Weighted Anderson clusters for a spin-(1, ½, ½, 1) Heisenberg strip with four sites and two squares per cell

Each cell n ∈ ℤ has spins aₙ, bₙ, cₙ and dₙ of lengths 1, ½, ½ and 1 (ħ = 1), and

H = Σₙ [aₙ·bₙ + bₙ·dₙ + 0.75 (aₙ·cₙ + cₙ·dₙ) + bₙ·aₙ₊₁ + dₙ·bₙ₊₁].

Bound the ground-state energy per cell, e, by sharing each coupling among its copies in a finite cluster, equally and then optimally.

Gaps and percentage ranges come from the printed, rounded bounds, and the ranges are rounded outwards (lower ends down, upper ends up).

If the translates of K add up to H, then e is at least K's lowest level. All bounds are verified and rounded outwards. On the consecutive sites d₁, a₂, b₂, c₂, d₂, a₃ (written d₁…a₃), equal shares give

K = a₂·b₂ + b₂·d₂ + (3/4) (a₂·c₂ + c₂·d₂) + b₂·a₃ + d₁·b₂.

The lowest sectors of K begin at −2.125 for total spin 0 (9 multiplets), −2.625 for 1 (21), −3.098 for 2 (21) and −3.5841 for 3 (13). So e ≥ −3.585.

On c₁…a₃, equal shares give

K = a₂·b₂ + b₂·d₂ + (3/4) a₂·c₂ + (3/8) (c₁·d₁ + c₂·d₂) + b₂·a₃ + d₁·b₂.

The lowest sectors of K begin at −2.667 for total spin ½ (30 multiplets), −3.134 for 3/2 (42), −3.63904 for 5/2 (34) and −3.152 for 7/2 (18). So e ≥ −3.640.

The lowest multiplet has ⟨c₁·d₁⟩ = −0.91 and ⟨c₂·d₂⟩ = −0.59. To first order, moving part of a positive coupling to a copy with a higher mean raises the level. Optimizing and rounding gives

K = a₂·b₂ + b₂·d₂ + 0.75 a₂·c₂ + 0.05 c₁·d₁ + 0.7 c₂·d₂ + b₂·a₃ + d₁·b₂.

The lowest sectors of K begin at −2.605 for total spin ½, −3.083 for 3/2, −3.5813 for 5/2 and −3.523 for 7/2. So e ≥ −3.582.

Matrix-product states of bond dimension χ give e ≤ −3.209 (χ = 2), −3.486 (χ = 4), −3.494 (χ = 8) and −3.496 (χ = 16 to 48). For 10 of the 19 clusters tried, picked by their results, the table has the lower bound with equal shares, that level's total spin, and the bound with optimized shares. A gap is the distance to −3.496 as a fraction of |e| ≈ 3.496.

cluster | spins | states | equal shares | total spin | gap | optimized | gap | time
d₁…a₃ | 6 | 324 | −3.585 | 3 | 2.5% | −3.585 | 2.5% | 0.01 s
a₁…c₂ | 7 | 432 | −3.939 | 1 | 13% | −3.894 | 11% | 0.04 s
b₁…d₂ | 7 | 432 | −3.939 | 1 | 13% | −3.894 | 11% | 0.04 s
c₁…a₃ | 7 | 648 | −3.640 | 5/2 | 4.1% | −3.582 | 2.5% | 0.03 s
d₁…b₃ | 7 | 648 | −3.714 | 5/2 | 6.2% | −3.584 | 2.5% | 0.06 s
b₁…a₃ | 8 | 1296 | −3.729 | 2 | 6.7% | −3.581 | 2.4% | 0.09 s
c₁…c₃ | 9 | 2592 | −3.790 | 3/2 | 8.4% | −3.578 | 2.3% | 0.1 s
a₁…a₃ | 9 | 3888 | −3.632 | 3 | 3.9% | −3.558 | 1.8% | 0.1 s
d₁…a₄ | 10 | 11664 | −3.542 | 4 | 1.3% | −3.537 | 1.2% | 0.3 s
a₁…c₃ | 11 | 15552 | −3.711 | 2 | 6.1% | −3.554 | 1.7% | 1 s

So −3.537 ≤ e ≤ −3.496. The lower bound comes from the row d₁…a₄, whose shares are listed below. The cluster a₁…c₂, which cuts b₀·a₁, d₀·b₁ on the left and b₂·d₂, c₂·d₂, b₂·a₃ on the right, leaves an optimized gap of 0.398, which is 4.6 times the 0.086 of c₁…a₃, which cuts b₁·d₁, a₁·c₁, b₁·a₂ on the left and a₃·b₃, a₃·c₃, d₂·b₃ on the right. On c₁…c₃ optimizing gains 0.212. With the rest kept equal, reweighting aₙ·bₙ and dₙ·bₙ₊₁ alone recovers 69% of the unrounded gain; aₙ·cₙ and cₙ·dₙ alone, 43% (separate gains need not add up).

On d₁…a₄, the rounded shares below, listed from left to right, prove e ≥ −3.537. At the optimum, some state of the lowest level gives all copies of a term one mean. The means are uncertified.

term | copies' means at equal shares | new shares | common mean at the optimum | trial state
aₙ·bₙ | −0.62, −0.61 | 0.48, 0.52 | −0.615 | −0.616
bₙ·dₙ | −0.61, −0.62 | 0.52, 0.48 | −0.615 | −0.616
aₙ·cₙ | −0.77, −0.70 | 0.34, 0.41 | −0.734 | −0.726
cₙ·dₙ | −0.70, −0.77 | 0.41, 0.34 | −0.734 | −0.726
bₙ·aₙ₊₁ | −0.58, −0.63 | 0.54, 0.46 | −0.603 | −0.588
dₙ·bₙ₊₁ | −0.63, −0.58 | 0.46, 0.54 | −0.603 | −0.588

The classical energy is −2.75, so fluctuations deepen it by 27.1 to 28.7%. Linear spin-wave theory gives −3.4646, above [−3.537, −3.496].

With coupling J on aₙ·bₙ, bₙ·dₙ, bₙ·aₙ₊₁ and dₙ·bₙ₊₁, the cluster c₁…a₃ has these rounded best shares. The upper bounds use χ ≤ 16.

J | equal-share bound | shares of cₙ·dₙ | e ≥ | e ≤
0.25 | −1.840 | 0, 0.75 | −1.738 | −1.705
0.5 | −2.434 | 0, 0.75 | −2.353 | −2.298
1.5 | −4.859 | 0, 0.75 | −4.820 | −4.704
2 | −6.087 | 0.1, 0.65 | −6.054 | −5.918